H₅⁴⁺ as an irregular planar cluster, lowest π state: a lower bound from the local energy of a combination of Slater functions

An electron moves around these fixed nuclei, with positions (x, y, z) in bohr:
  1: charge 1 at (0.1, 1.2, 0)
  2: charge 1 at (−1, −1.1, 0)
  3: charge 1 at (1, −1.1, 0)
  4: charge 1 at (−2.3, 0.5, 0)
  5: charge 1 at (2.1, 0.5, 0)
E is the lowest level that is odd in z. In atomic units, without the constant repulsion between the nuclei, H = −∇²/2 + V, where V is the sum over the nuclei of −(charge)/(distance from the nucleus). The lowest such state is χ = z times a positive function, as it has no nodes beyond those that its symmetry forces. Since ∇²χ = 0, ∇²(χf) = χΔf, where Δf = ∇²f + 2∇χ·∇f/χ.
A variational calculation with many Gaussians gives E ≈ −1.4721 (computed). The task is to prove a lower bound without a basis set.

Terms that are alike share a coefficient, and are written as sums:
  Σ is over all the nuclei
  Σ_A is over nucleus 1
  Σ_C is over nucleus 3
  Σ_F is over nucleus 5
  Σ_K is over the pair (3, 5), 1.9 apart
  Σ_L is over the pair (2, 3), 2.0 apart
  Σ_M is over the pair (2, 4), 2.1 apart
  Σ_N is over the pair (1, 5), 2.1 apart
  Σ_O is over the pair (1, 3), 2.5 apart
Inside a sum, a is the electron's distance from the first nucleus and b from the second. So |∇a| = 1 and Δa = 4/a, and c = ∇a·∇b is the cosine of the angle between the directions to the two nuclei. Also r² = x² + y² + z².

For a positive function P, which may have cusps but no kink across a surface, the local energy of φ = χP is
  W = Hφ/φ = V − ΔP/(2P).
For any state ψ of this symmetry, integration by parts gives ⟨ψ|H − W|ψ⟩ = ∫|∇ψ − ψ∇φ/φ|²/2 ≥ 0, so E ≥ inf W (Barta's inequality). If P is a linear combination of fixed functions, W ≥ a given bound is one linear constraint on the coefficients for each point, so the best bound comes from linear programs, and needs no integrals. Only a few constraints are active. Adding a multiple of f to P changes W at the rate ((V − W)f − Δf/2)/P. The sum of these rates, weighted by the active constraints' Lagrange multipliers, is the rate at which the best bound starts to change, so it gives the coefficient's sign. The exception is an f that outgrows P far away, as a negative coefficient would then make P negative. Limits are for ε → 0⁺. Where W diverges, the constraint is that its leading coefficient is not negative, and the rates are those of that coefficient. The rates use the printed coefficients. Multipliers and optimized values are only computed. The multipliers add up to 1, apart from those where W diverges, and negligible ones are left out. “Proved” means that P > 0 and W ≥ the bound were verified for all configurations by interval arithmetic on boxes, with 1/r as a coordinate far away, and with each pole bounded through its coefficient. Proved bounds are rounded down, and the gaps and their percentages come from the bounds and E as printed.

Far away, W tends to −k²/2 if P falls off as exp(−kr), so the bound can only approach E if k ≤ √(−2E) ≈ 1.72. Start with equal orbitals on all the nuclei, P = Σ(exp(−1.5a)). At a nucleus, W has a pole with coefficient 3/P minus the charge. For one nucleus of each kind:
  nucleus 1: P ≈ 1.112, coefficient 1.698
  nucleus 2: P ≈ 1.122, coefficient 1.674
  nucleus 3: P ≈ 1.133, coefficient 1.648
  nucleus 4: P ≈ 1.074, coefficient 1.793
  nucleus 5: P ≈ 1.103, coefficient 1.720
No pole is negative, and E ≥ −2.13 is proved, which leaves a gap of 0.66 to the computed E. W is lowest at (0, −0.1, 0), 1.3 from nucleus 1, which is constraint (1).

Each new term comes from a scan of simple ones, with exponents and constants sized from the variational calculation. Every candidate in turn is added, with all the coefficients roughly optimized, and is set aside if that fails or makes them very large. One of the rest is picked by how close its bound comes to the computed E, with a penalty for a long formula. The other candidates shown are sampled afterwards, favouring those that gain, but leaving out any that beat it or nearly tie. Pairs of the candidates shown are tried too, though some may be skipped. A pair is kept only if it looks clearly better than those tried that include the term picked and have no tiny coefficient. The search also tries dropping a term that it added earlier. These tries are reported only when they are adopted.

Round 1. About 220 candidates are tried for a term βf, including these:
  f = Σ_A(exp(−1.5a)/(5 + a)), Δf = Σ_A((−6/(a(5 + a)) + 2.25/(5 + a) − 4/(a(5 + a)²) + 3/(5 + a)² + 2/(5 + a)³) exp(−1.5a)).
  f = Σ_O(exp(−1.2a − 0.3b)), Δf = Σ_O((−4.8/a − 1.2/b + 0.09(17 + 8c)) exp(−1.2a − 0.3b)).
  f = Σ_K(exp(−0.3a − 1.2b)), Δf = Σ_K((−1.2/a − 4.8/b + 0.09(17 + 8c)) exp(−0.3a − 1.2b)).
  f = exp(−1.5√(3 + r²)), Δf = (2.25r²/(3 + r²) + 1.5r²/((3 + r²)√(3 + r²)) − 7.5/√(3 + r²)) exp(−1.5√(3 + r²)).
With all the coefficients optimized again:
  f | rate at (1) | best β | bound
  Σ_A(exp(−1.5a)/(5 + a)) | 0.011 | 3.1 | −2.11
  Σ_O(exp(−1.2a − 0.3b)) | 0.24 | 1.8 | −1.95
  Σ_K(exp(−0.3a − 1.2b)) | −0.037 | −0.60 | −2.10
  exp(−1.5√(3 + r²)) | 0.20 | 8.9 | −1.80
Keep exp(−1.5√(3 + r²)), so that P = Σ(exp(−1.5a)) + β exp(−1.5√(3 + r²)).
With β = 9, E ≥ −1.8 is proved, which leaves a gap of 0.33.
At the optimum, the active constraint is:
  (1) (1.15, 0.05, 0), 1.1 from nucleus 5: multiplier 1

Round 2. About 220 candidates are tried for a term γf, including these:
  f = Σ_N((a + b)² exp(−0.75a − 0.75b)), Δf = Σ_N((8(a + b)/a − 3(a + b)²/a + 8(a + b)/b − 3(a + b)²/b + 4(1 + c) − 6(1 + c)(a + b) + 1.125(1 + c)(a + b)²) exp(−0.75a − 0.75b)). It outgrows P far away, so γ ≥ 0.
  f = Σ_C(a² exp(−2a)), Δf = Σ_C((10 − 16a + 4a²) exp(−2a)).
  f = Σ_F(exp(−1.5a)), Δf = Σ_F((2.25 − 6/a) exp(−1.5a)).
  f = Σ_C(a² exp(−4a)), Δf = Σ_C((10 − 32a + 16a²) exp(−4a)).
  f = z² exp(−1.5√(3 + r²))/(3 + r²), Δf = (6/(3 + r²) − 13.5z²/((3 + r²)√(3 + r²)) − 18z²/(3 + r²)² + 2.25r²z²/(3 + r²)² + 7.5r²z²/((3 + r²)²√(3 + r²)) + 8r²z²/(3 + r²)³) exp(−1.5√(3 + r²)).
With all the coefficients optimized again:
  f | rate at (1) | best γ | bound
  Σ_N((a + b)² exp(−0.75a − 0.75b)) | −1.3 | no gain (meaning under about 1% of what is left to gain)
  Σ_C(a² exp(−2a)) | −0.025 | −0.48 | −1.79
  Σ_F(exp(−1.5a)) | 0.085 | 0.77 | −1.78
  Σ_C(a² exp(−4a)) | 0.010 | 1.5 | −1.79
  z² exp(−1.5√(3 + r²))/(3 + r²) | −0.034 | −5.5 | −1.66
Keep z² exp(−1.5√(3 + r²))/(3 + r²), so that P = Σ(exp(−1.5a)) + β exp(−1.5√(3 + r²)) + γz² exp(−1.5√(3 + r²))/(3 + r²).
With γ = −6 and β = 12.2, E ≥ −1.665 is proved, which leaves a gap of 0.19.
At the optimum, the active constraints are:
  (1) (1.3, −0.1, 0), 1.0 from nuclei 3 and 5: multiplier 0.65
  (2) (0.1, −0.1, 2.2), 2.6 from nuclei 1 and 3: multiplier 0.35

Round 3. About 220 candidates are tried for a term δf, including these:
  f = x² exp(−1.5√(3 + r²))/(3 + r²), Δf = (2/(3 + r²) − 13.5x²/((3 + r²)√(3 + r²)) − 18x²/(3 + r²)² + 2.25r²x²/(3 + r²)² + 7.5r²x²/((3 + r²)²√(3 + r²)) + 8r²x²/(3 + r²)³) exp(−1.5√(3 + r²)).
  f = Σ_K((a − b)² exp(−0.75a − 0.75b)), Δf = Σ_K((8(a − b)/a − 3(a − b)²/a − 8(a − b)/b − 3(a − b)²/b + 4(1 − c) + 1.125(1 + c)(a − b)²) exp(−0.75a − 0.75b)).
  f = Σ_M(exp(−0.75a − 0.75b)), Δf = Σ_M((−3/a − 3/b + 1.125 + 1.125c) exp(−0.75a − 0.75b)).
  f = Σ_N(exp(−1.5a)/(5 + b)), Δf = Σ_N((−6/(a(5 + b)) + 2.25/(5 + b) − 4/(b(5 + b)²) + 3c/(5 + b)² + 2/(5 + b)³) exp(−1.5a)).
  f = Σ_L((a + b) exp(−0.75a − 0.75b)), Δf = Σ_L((4/a + 4/b − 9 − 3a/b − 3b/a + 1.125a + 1.125b − 3c + 1.125ac + 1.125bc) exp(−0.75a − 0.75b)). It outgrows P far away, so δ ≥ 0.
  f = y² exp(−1.5√(3 + r²))/(3 + r²), Δf = (2/(3 + r²) − 13.5y²/((3 + r²)√(3 + r²)) − 18y²/(3 + r²)² + 2.25r²y²/(3 + r²)² + 7.5r²y²/((3 + r²)²√(3 + r²)) + 8r²y²/(3 + r²)³) exp(−1.5√(3 + r²)).
  f = Σ_N((a + b) exp(−0.75a − 0.75b)), Δf = Σ_N((4/a + 4/b − 9 − 3a/b − 3b/a + 1.125a + 1.125b − 3c + 1.125ac + 1.125bc) exp(−0.75a − 0.75b)). It outgrows P far away, so δ ≥ 0.
With all the coefficients optimized again:
  f | rates at (1), (2) | weighted sum | best δ | bound
  x² exp(−1.5√(3 + r²))/(3 + r²) | 0.022, −0.0091 | 0.011 | 5.5 | −1.613
  Σ_K((a − b)² exp(−0.75a − 0.75b)) | −0.78, −0.026 | −0.52 | −0.19 | −1.627
  Σ_M(exp(−0.75a − 0.75b)) | −0.015, −0.0060 | −0.012 | no gain
  Σ_N(exp(−1.5a)/(5 + b)) | −0.0074, −0.0019 | −0.0055 | −1.9 | −1.653
  Σ_L((a + b) exp(−0.75a − 0.75b)) | −0.12, 0.13 | −0.033 | no gain
  y² exp(−1.5√(3 + r²))/(3 + r²) | −0.0080, −0.0091 | −0.0084 | −5.1 | −1.626
  Σ_N((a + b) exp(−0.75a − 0.75b)) | −0.12, 0.079 | −0.050 | no gain
Keep x² exp(−1.5√(3 + r²))/(3 + r²), so that P = Σ(exp(−1.5a)) + β exp(−1.5√(3 + r²)) + γz² exp(−1.5√(3 + r²))/(3 + r²) + δx² exp(−1.5√(3 + r²))/(3 + r²).
With δ = 5, γ = −3 and β = 11, E ≥ −1.616 is proved, which leaves a gap of 0.14.
At the optimum, the active constraints are:
  (1) (0.1, −0.2, 2), 2.4 from nuclei 1 and 3: multiplier 0.39
  (2) (1.4, −0.2, 0), 0.98 from nucleus 3: multiplier 0.35
  (3) (0, −1.2, 0), 1.0 from nuclei 2 and 3: multiplier 0.26

Round 4. So far k = 1.5. Try other values in P = Σ(exp(−ka)) + β exp(−k√(3 + r²)) + γz² exp(−k√(3 + r²))/(3 + r²) + δx² exp(−k√(3 + r²))/(3 + r²), optimizing the coefficients for each:
  k = 1.2: −1.733
  k = 1.3: −1.686
  k = 1.4: −1.645
  k = 1.5: −1.613
  k = 1.6: −1.597
  k = 1.7: −1.638
Keep k = 1.6, so that P = Σ(exp(−1.6a)) + β exp(−1.6√(3 + r²)) + γz² exp(−1.6√(3 + r²))/(3 + r²) + δx² exp(−1.6√(3 + r²))/(3 + r²).
With δ = 6, γ = −2 and β = 13.5, E ≥ −1.599 is proved, which leaves a gap of 0.13.
At the optimum, the active constraints are:
  (1) (0, −1.2, 2.1), 2.3 from nuclei 2 and 3: multiplier 0.59
  (2) (1.4, −0.2, 0), 0.98 from nucleus 3: multiplier 0.27
  (3) (0, −1.3, 0), 1.0 from nuclei 2 and 3: multiplier 0.14

Round 5. About 220 candidates are tried for a term ηf, including these:
  f = x² exp(−1.6√(10 + r²))/(10 + r²), Δf = (2/(10 + r²) − 14.4x²/((10 + r²)√(10 + r²)) − 18x²/(10 + r²)² + 2.56r²x²/(10 + r²)² + 8r²x²/((10 + r²)²√(10 + r²)) + 8r²x²/(10 + r²)³) exp(−1.6√(10 + r²)).
  f = Σ_L((a − b)² exp(−0.8a − 0.8b)), Δf = Σ_L((8(a − b)/a − 3.2(a − b)²/a − 8(a − b)/b − 3.2(a − b)²/b + 4(1 − c) + 1.28(1 + c)(a − b)²) exp(−0.8a − 0.8b)).
  f = Σ_M((a + b) exp(−0.8a − 0.8b)), Δf = Σ_M((4/a − 3.2(a + b)/a + 4/b − 3.2(a + b)/b − 3.2(1 + c) + 1.28(1 + c)(a + b)) exp(−0.8a − 0.8b)). It outgrows P far away, so η ≥ 0.
  f = Σ_M(b² exp(−1.6a)), Δf = Σ_M((10 − 6.4b²/a + 2.56b² − 6.4bc) exp(−1.6a)). It outgrows P far away, so η ≥ 0.
With all the coefficients optimized again:
  f | rates at (1), (2), (3) | weighted sum | best η | bound
  x² exp(−1.6√(10 + r²))/(10 + r²) | −0.00064, 0.00017, −0.00042 | −0.00039 | −24 | −1.588
  Σ_L((a − b)² exp(−0.8a − 0.8b)) | −0.11, 0.14, −0.88 | −0.15 | −0.32 | −1.576
  Σ_M((a + b) exp(−0.8a − 0.8b)) | 0.023, −0.065, −0.092 | −0.017 | no gain
  Σ_M(b² exp(−1.6a)) | 0.54, −0.32, 1.5 | 0.44 | 0.031 | −1.588
Keep Σ_L((a − b)² exp(−0.8a − 0.8b)), so that P = Σ(exp(−1.6a)) + β exp(−1.6√(3 + r²)) + γz² exp(−1.6√(3 + r²))/(3 + r²) + δx² exp(−1.6√(3 + r²))/(3 + r²) + η Σ_L((a − b)² exp(−0.8a − 0.8b)).
With η = −0.3, δ = 10, γ = 1 and β = 9.5, E ≥ −1.58 is proved, which leaves a gap of 0.11.

So far, P = Σ(exp(−1.6a)) + 9.5 exp(−1.6√(3 + r²)) + z² exp(−1.6√(3 + r²))/(3 + r²) + 10x² exp(−1.6√(3 + r²))/(3 + r²) − 0.3 Σ_L((a − b)² exp(−0.8a − 0.8b))
gives E ≥ −1.58. The gap is 7.3% of the binding energy, −E.

The search went further. Those steps are left out, as each gained little or was not proved, but they did lead to a better bound. The best one proved is E ≥ −1.566, which leaves a gap of 0.094, and comes from
  P = Σ(exp(−1.6a)) + 10.6 exp(−1.6√(3 + r²)) + z² exp(−1.6√(3 + r²))/(3 + r²) + 9x² exp(−1.6√(3 + r²))/(3 + r²) − 0.3 Σ_L((a − b)² exp(−0.8a − 0.8b)) + 0.05 Σ_K((b² − a²) exp(−2b)).